Casimir bounds for Mn₁₄ as a 14-site fragment of the kagome lattice

All 14 sites are Mn²⁺ (s = 5/2). H = Σ J Sᵢ·Sⱼ over 20 bonds (model values, cm⁻¹):
J = 3 on 1–2, 2–4, 2–5, 3–4, 3–7, 4–5, 4–7, 5–6, 5–8, 6–8, 7–9, 7–10, 8–11, 8–12, 9–10, 10–11, 10–13, 11–12, 11–13, 13–14
Bound E₀, the lowest of its 7.8×10¹⁰ energies, by splitting H into solvable pieces.

Bounds are rounded outwards (lower ones down, upper ones up). Gaps, the slack and its shares come from the printed numbers.

If H is a sum of pieces, E₀ is at least the sum of their lowest eigenvalues. S(A) sums the spins on the sites A, so S(A)² = Σ s(s+1) + 2Σ Sᵢ·Sⱼ. Two such spins of sizes a and b, coupled to c (written a ⊗ b → c), have S(A)·S(B) = [c(c+1) − a(a+1) − b(b+1)]/2. Images are under the 4 symmetries generated by (3 6)(4 5)(7 8)(9 12)(10 11) and (1 14)(2 13)(3 9)(4 10)(5 11)(6 12).

Minimizing each bond, E₀ ≥ −20×3×(5/2)×(5/2 + 1) = −525. That would need S₄·S(2,3,5,7) = −4×8.75 = −35, below its minimum −27.5.

A star is a site with some of its neighbours. A linear program shares the couplings among stars:
  1.5 S₇·S(3,4,9,10) ≥ −1.5×(5/2)×(10 + 1) = −41.25; likewise S₈·S(5,6,11,12)
  3 S₂·S(1,4,5) ≥ −3×(5/2)×(15/2 + 1) = −63.75; likewise S₁₃·S(10,11,14)
  1.5 S₄·S(3,5,7) ≥ −1.5×(5/2)×(15/2 + 1) = −31.875; likewise S₅·S(4,6,8), S₁₀·S(7,9,11) and S₁₁·S(8,10,12)
  1.5 S₃·S(4,7) ≥ −1.5×(5/2)×(5 + 1) = −22.5; likewise S₆·S(5,8), S₉·S(7,10) and S₁₂·S(8,11)
Pairs in several pieces get their full J: 2×1.5 = 3 on 3–4, 3–7, 4–5, 4–7 (and pairs equivalent by symmetry). So E₀ ≥ −2×41.25 − 2×63.75 − 4×31.875 − 4×22.5 = −427.5. No weights do better: ⟨Sᵢ·Sⱼ⟩ = −8.75 on 1–2, 13–14; −6.25 on 2–4, 2–5, 4–5, 10–11, 10–13, 11–13; −8.125 on 3–4, 5–6, 9–10, 11–12; −6.875 on 3–7, 4–7, 5–8, 6–8, 7–9, 7–10, 8–11, 8–12 obeys all such inequalities at this energy. But it makes S(3,4,7)² = 26.25 + 2×(−8.125 − 2×6.875) = −17.5, below its minimum 0.75.

Adding triangles:
  1.5 S(2,4,5)² ≥ 1.5×(1/2)×(3/2) = 1.125; likewise S(10,11,13)²
  1.5 S(3,4,7)² ≥ 1.5×(1/2)×(3/2) = 1.125; likewise S(5,6,8)², S(7,9,10)² and S(8,11,12)²
  3 S₁·S₂ ≥ −3×(5/2)×(5/2 + 1) = −26.25; likewise S₁₃·S₁₄
Subtract the squares' s(s+1) terms, 27×8.75 = 236.25. So E₀ ≥ 2×1.125 + 4×1.125 − 2×26.25 − 236.25 = −282.

Any state's mean energy bounds E₀ from above. A collinear state with 2, 7, 8, 13 down frustrates 3–4, 4–5, 5–6, 9–10, 10–11, 11–12 and gives −14×18.75 + 6×18.75 = −150. In a coupled state Sᵢ acts as gᵢS(A) (projection theorem), with g = 1 at first. Joining A to B adds the energy K times the product S(A)·S(B), where K = Σ J gᵢgⱼ over the bonds between them:
  Align S(1,5) to 5: g = 1/2.
  Align S(10,14) to 5: g = 1/2.
  S(10,14) with S₁₃, 5 ⊗ 5/2 → 5/2: product (8.75 − 30 − 8.75)/2 = −15, K = 2×3×(1/2) = 3, energy −45; g scales by (30 − 15)/8.75 = 12/7 and −5/7.
  S(1,5) with S₂, 5 ⊗ 5/2 → 5/2: product (8.75 − 30 − 8.75)/2 = −15, K = 2×3×(1/2) = 3, energy −45; g scales by (30 − 15)/8.75 = 12/7 and −5/7.
  S₉ with S(10,13,14), 5/2 ⊗ 5/2 → 2: product (6 − 8.75 − 8.75)/2 = −5.75, K = 3×(6/7) = 18/7, energy −207/14; g scales by 1/2 and 1/2.
  S₃ with S₄, 5/2 ⊗ 5/2 → 2: product (6 − 8.75 − 8.75)/2 = −5.75, K = 3, energy −17.25; g scales by 1/2 and 1/2.
  S(3,4) with S(9,10,13,14), 2 ⊗ 2 → 4: product (20 − 6 − 6)/2 = 4, K = 0, energy 0; g scales by 1/2 and 1/2.
  S(1,2,5) with S₆, 5/2 ⊗ 5/2 → 2: product (6 − 8.75 − 8.75)/2 = −5.75, K = 3×(6/7) = 18/7, energy −207/14; g scales by 1/2 and 1/2.
  S(3,4,9,10,13,14) with S₇, 4 ⊗ 5/2 → 3/2: product (3.75 − 20 − 8.75)/2 = −12.5, K = 3×3×(1/4) + 3×(3/14) = 81/28, energy −2025/56; g scales by (20 − 12.5)/3.75 = 2 and −1.
  S₁₁ with S₁₂, 5/2 ⊗ 5/2 → 2: product (6 − 8.75 − 8.75)/2 = −5.75, K = 3, energy −17.25; g scales by 1/2 and 1/2.
  S(1,2,5,6) with S(11,12), 2 ⊗ 2 → 4: product (20 − 6 − 6)/2 = 4, K = 0, energy 0; g scales by 1/2 and 1/2.
  S(1,2,5,6,11,12) with S(3,4,7,9,10,13,14), 4 ⊗ 3/2 → 5/2: product (8.75 − 20 − 3.75)/2 = −7.5, K = 3×(−5/28)×(1/2) + 3×(3/14)×(1/2) + 3×(1/4)×(3/7) + 3×(−5/14)×(1/4) = 3/28, energy −45/56; g scales by (20 − 7.5)/8.75 = 10/7 and −3/7.
  S(1…7,9…14) with S₈, 5/2 ⊗ 5/2 → 0: product (0 − 8.75 − 8.75)/2 = −8.75, K = 3×(15/49) + 3×3×(5/14) = 405/98, energy −2025/56.
So E₀ ≤ −2×45 − 2×207/14 − 2×17.25 − 2×2025/56 − 45/56 = −12723/56, with S = 0.

method | certified E₀ | relative gap to −247.79
20 bonds | ≥ −525.00 | 112%
+ 78 stars | ≥ −427.50 | 73%
+ 6 triangles | ≥ −282.00 | 14%
+ mixtures of S(A)², S(B)², S(A)·S(B) on pairs, ≤ 6 connected sites, stars or bicliques (0.5 s) | ≥ −277.74 | 12%
SDP, ⟨O†O⟩ ≥ 0 for O linear in the spins (29 moments, <0.1 s) | ≥ −288.76 | 17%
SDP, O quadratic (1137 moments, 2 s) | ≥ −256.77 | 3.6%
collinear | ≤ −150.00 | 39%
coupled | ≤ −227.19 | 8.3%
matrix-product state (80 multiplets kept, S = 1, 4 s) | ≤ −247.79 | 0

Uncertified ⟨Sᵢ·Sⱼ⟩, averaged over images, in the matrix-product state (coupled state in brackets): −7.94 (−7.50) on 1–2, −3.36 (−3.42) on 2–4, −5.03 (−5.34) on 3–4, −3.88 (−3.13) on 3–7, −3.73 (−0.80) on 4–5, −2.55 (−2.90) on 4–7. The last split's slack, −247.79 + 282 = 34.21, divides among its pieces by how far their means in that state (from unrounded correlations) exceed their minima:
piece | mean | minimum | share with images
1.5 S(3,4,7)² | 5.0 | 1.125 | 45%
1.5 S(2,4,5)² | 8.0 | 1.125 | 40%
3 S₁·S₂ | −23.8 | −26.25 | 14%
Rounding makes the shares total 99%.